Nine strictly correlated electrons in a super-Gaussian dot

In the continuous plane, nine electrons have a density ρ ∝ exp(−r³). Pairs at distance d repel with w = 1/d. V is the least mean repulsion of any plan, a joint distribution of the 9 positions with density ρ.

Bounds on V are rounded outwards (lower ones down, upper ones up), and percentages come from the printed numbers unless stated otherwise.

A first bound uses only ∫r²ρ ≈ 9·0.659 ≈ 5.93. As Σ_{i<j} d² = 9Σ|r_i|² − |Σr_i|², the mean d² of the 36 pairs is at most (1/4)·5.93 ≈ 1.48, and since w is falling and convex in d², V is at least 36 times w at that d²: V ≥ 29.5.

Upper bounds. The mean number N(r) within r is 1, 2, … at r = 0.319, 0.456, 0.569, 0.672, 0.773, 0.880, 1.00, 1.17. Cut ρ into 1800 thin annuli of equal weight, deal them into 200 equally likely configurations, optimize each one's angles and rotate it at random. Placing electrons at N(r) = t, 1 + t, 2 + t, … for 0 < t < 1 gives V ≤ 37.285, the zigzag t, 2 − t, 2 + t, 4 − t, 4 + t, … gives 37.148, and annealing the deal gives 37.112 (5 s).

Lower bounds. Suppose w ≥ g = u(r) + u(r′) + Σ_{l≤L} K_l(r, r′) cos lθ at all radii and mutual angles θ, where each kernel K_l is positive semidefinite. Summed over all pairs and self-pairs, its term is a sum of squared multipole moments, which average at least those of ρ (zero for l > 0). So V ≥ 8∫ρu + ½∬ρρK₀ − ½Σ∫ρK_l(r, r). A semidefinite program finds g in 18 radial splines, and interval arithmetic checks it everywhere, lowering it slightly where needed. Gaps to the best plan are relative to its repulsion:
L | unknowns | V ≥ | gap | time | g at r = r′ = 0.72
0 | 171 | 27.097 | 27% | 4 s | 0.694
1 | 342 | 34.009 | 8.4% | 6 s | 0.975 + 0.394 cos θ
2 | 513 | 36.199 | 2.5% | 8 s | 1.135 + 0.620 cos θ + 0.179 cos 2θ
3 | 684 | 36.911 | 0.54% | 8 s | 1.234 + 0.766 cos θ + 0.288 cos 2θ + 0.084 cos 3θ
4 | 855 | 37.068 | 0.12% | 11 s | 1.287 + 0.846 cos θ + 0.351 cos 2θ + 0.130 cos 3θ + 0.032 cos 4θ
6 | 1197 | 37.079 | 0.089% | 12 s | 1.303 + 0.872 cos θ + 0.372 cos 2θ + 0.146 cos 3θ + 0.044 cos 4θ + 0.007 cos 5θ
8 | 1539 | 37.080 | 0.086% | 21 s | 1.303 + 0.873 cos θ + 0.372 cos 2θ + 0.147 cos 3θ + 0.044 cos 4θ + 0.007 cos 5θ + 0.001 cos 6θ + 0.001 cos 8θ
Terms of g under 0.0005 in size are left out.

So 37.080 ≤ V ≤ 37.112. What follows is uncertified. In the best plan, multipole fluctuations account for 5% of the unrounded gap (l = 0), 16% (l = 1), 5% (l = 2), 5% (l = 3), 3% (l = 4) and 2% (l = 5). The rest is any other l, w − g on the plan's pairs, and discretization.

The bound's derivative approximates the Kantorovich potential v = δV/δρ; a trap −v would balance the repulsion. The last three columns are averages over the best plan, for an electron at r and for the count within r:
r | N(r) | ρ | v − v(1.4) | r² × outward force | distance to nearest neighbour | count's variance
0.14 | 0.20 | 3.2 | 6.54 | 0.03 | 0.59 | 0.16
0.25 | 0.62 | 3.1 | 6.27 | 0.19 | 0.59 | 0.24
0.39 | 1.48 | 3.0 | 5.73 | 0.68 | 0.60 | 0.32
0.5 | 2.37 | 2.8 | 5.16 | 1.38 | 0.61 | 0.63
0.59 | 3.20 | 2.6 | 4.61 | 2.33 | 0.56 | 0.21
0.68 | 4.08 | 2.3 | 4.01 | 3.19 | 0.60 | 0.44
0.77 | 4.97 | 2.0 | 3.40 | 4.05 | 0.63 | 0.19
0.86 | 5.82 | 1.7 | 2.80 | 4.84 | 0.70 | 0.44
0.96 | 6.67 | 1.3 | 2.16 | 5.61 | 0.69 | 0.28
1.1 | 7.63 | 0.84 | 1.36 | 6.50 | 0.74 | 0.25
1.3 | 8.49 | 0.35 | 0.403 | 7.23 | 0.86 | 0.44
1.4 | 8.72 | 0.20 | 0 | 7.45 | 0.93 | 0.21

How closely the rounded series for g follow w at r = r′ = 0.72 (rounded and not yet lowered, they can slightly exceed it):
θ | w | L = 1 | L = 2 | L = 4 | L = 8
15° | 5.320 | 1.356 | 1.889 | 2.516 | 2.596
30° | 2.683 | 1.316 | 1.761 | 2.179 | 2.215
45° | 1.815 | 1.254 | 1.573 | 1.761 | 1.768
60° | 1.389 | 1.172 | 1.356 | 1.389 | 1.389
75° | 1.141 | 1.077 | 1.140 | 1.126 | 1.131
90° | 0.982 | 0.975 | 0.956 | 0.968 | 0.975
105° | 0.875 | 0.873 | 0.820 | 0.872 | 0.874
120° | 0.802 | 0.778 | 0.736 | 0.803 | 0.803
150° | 0.719 | 0.634 | 0.688 | 0.714 | 0.716
180° | 0.694 | 0.581 | 0.694 | 0.694 | 0.694

Each program's dual is a relaxed pair distribution. In any plan 9 + 2⟨Σ_{i<j} cos lθ⟩ is a mean square, but these distributions need to keep it nonnegative only for l ≤ L:
l | L = 1 | L = 2 | L = 4 | L = 8 | plan
1 | 0.4 | 0.1 | 0.1 | 0.1 | 0.1
2 | −57 | 1.9 | 0.4 | 0.3 | 0.2
3 | 33 | −46 | 4 | 5 | 5
4 | 62 | 38 | 1.6 | 1.4 | 1.1
5 | −24 | 9 | −13 | 0.5 | 0.4
6 | −27 | 42 | 49 | 36 | 38

Some of the plan's configurations, as radii and angles from the outermost, with their repulsion before rounding:
1.2 at 0°, 1.1 at 164°, 0.99 at 82°, 0.86 at 264°, 0.62 at 209°, 0.60 at 320°, 0.52 at 36°, 0.51 at 126°, 0.10 at 257°: repulsion 37.4
1.2 at 0°, 1.1 at 151°, 0.94 at 75°, 0.89 at 255°, 0.65 at 312°, 0.64 at 198°, 0.47 at 29°, 0.47 at 121°, 0.17 at 257°: repulsion 37.4
1.6 at 0°, 0.99 at 139°, 0.89 at 246°, 0.85 at 68°, 0.75 at 308°, 0.61 at 190°, 0.54 at 12°, 0.36 at 110°, 0.23 at 268°: repulsion 36.5
1.2 at 0°, 1.1 at 134°, 0.96 at 247°, 0.84 at 67°, 0.71 at 306°, 0.69 at 188°, 0.42 at 14°, 0.40 at 118°, 0.27 at 249°: repulsion 37.4
1.1 at 0°, 1.1 at 129°, 1.0 at 244°, 0.81 at 64°, 0.72 at 304°, 0.71 at 185°, 0.39 at 10°, 0.38 at 118°, 0.30 at 245°: repulsion 37.5